Barta's bound for the XXZ model on a ring of 8 with a dangling site on each vertex

For 16 spins 1/2, H = Σ (SᵢˣSⱼˣ + SᵢʸSⱼʸ + 2 SᵢᶻSⱼᶻ) over 16 bonds: 1–2, 1–8, 1–9, 2–3, 2–10, 3–4, 3–11, 4–5, 4–12, 5–6, 5–13, 6–7, 6–14, 7–8, 7–15, 8–16. Bound the lowest energy E with total Sᶻ = 0, and the step from E to the lowest energy with Sᶻ = 1.

Bounds are rounded outwards (lower ones down, upper ones up) unless marked “about”, and the stars' minima are rounded down. Errors and the step's range come from the printed bounds.

Rotating the sublattice {1,3,5,7,10,12,14,16} by π about z (Marshall) makes every exchange element −1/2, so E ≥ min Hψ/ψ for any ψ > 0 on the 12,870 configurations with 8 spins down. If a counts antiparallel bonds, ψ = 1 has Hψ/ψ = 8 − 1.5a. As a is at most 16 and averages 16×2×8×8/(16×15) = 128/15, −16 ≤ E ≤ −4.800.

Take ψ = tᵃ with t = 1.6. Exchanging an antiparallel bond's spins adds −½t^(the change in a) to the diagonal energy. The worst configuration at each a:
a | configurations | down spins of the worst | Hψ/ψ
16 | 2 | {2,4,6,8,9,11,13,15} | −8 − ½(8t⁻² + 8t⁻⁴) ≥ −10.173
14 | 88 | {2,4,6,7,8,9,11,13} | −6 − ½(t² + 2 + 7t⁻² + 4t⁻⁴) ≥ −9.953
12 | 1076 | {3,4,7,8,9,10,13,14} | −4 − ½(12) ≥ −10.000
10 | 3928 | {3…10} | −2 − ½(4t² + 6) ≥ −10.120
8 | 5196 | {1…8} | −½(8t²) ≥ −10.240
6 | 2248 | {1,4…9,12} | 2 − ½(2t⁴ + 4t²) ≥ −9.674
4 | 324 | {1,2,5,6,9,10,13,14} | 4 − ½(4t⁴) ≥ −9.108
2 | 8 | {1,2,3,4,9,10,11,12} | 6 − ½(2t⁴) ≥ −0.554
So E ≥ −10.240. Raising t worsens the row a = 8, and lowering it a = 16. Numerically, those values of a hold 0.33% and 39% of the true state's weight.

For comparison, a star of d bonds with Sᶻ = m has its lowest level at −Δ/4 − ½√((d+1)²/4 + (Δ² − 1)m²) if |m| ≤ (d − 1)/2, where Δ = 2 is the zz coupling. Its polarized states, at Δd/4, lie higher. H is the sum of the stars of 1 and 3 bonds around {1,3,5,7,10,12,14,16}, with the minima −0.5 − 2/4 and −0.5 − ½√(2² + 3×1²), so E ≥ −4×1 − 4×1.823 = −11.292.

The eigenvector certifies −9.56150 ≤ E ≤ −9.56149. Barta's and Rayleigh's bounds, each optimized, with parameters counted after symmetry and errors relative to that upper end:
  tᵃ (1 parameter): −10.188 (6.6%) and −8.699 (9.0%)
  a factor per bond (2 parameters): −10.144 (6.1%) and −9.189 (3.9%)
  + pairs at distance 2 (4 parameters): −9.884 (3.4%) and −9.222 (3.6%)
  + all pairs (11 parameters, 0.1 s): −9.689 (1.3%) and −9.538 (0.25%)
Rayleigh's best t is about 2.318, and at its unrounded value Barta's bound is about −53.7.

With 7 spins down, such functions give [−9.006, −8.522]. So by them alone the step lies between −9.006 + 9.538 = 0.532 and −8.522 + 9.689 = 1.167. That sector's eigenvector certifies [−8.67069, −8.67068], and the two eigenvectors narrow the difference to [0.8908, 0.89082].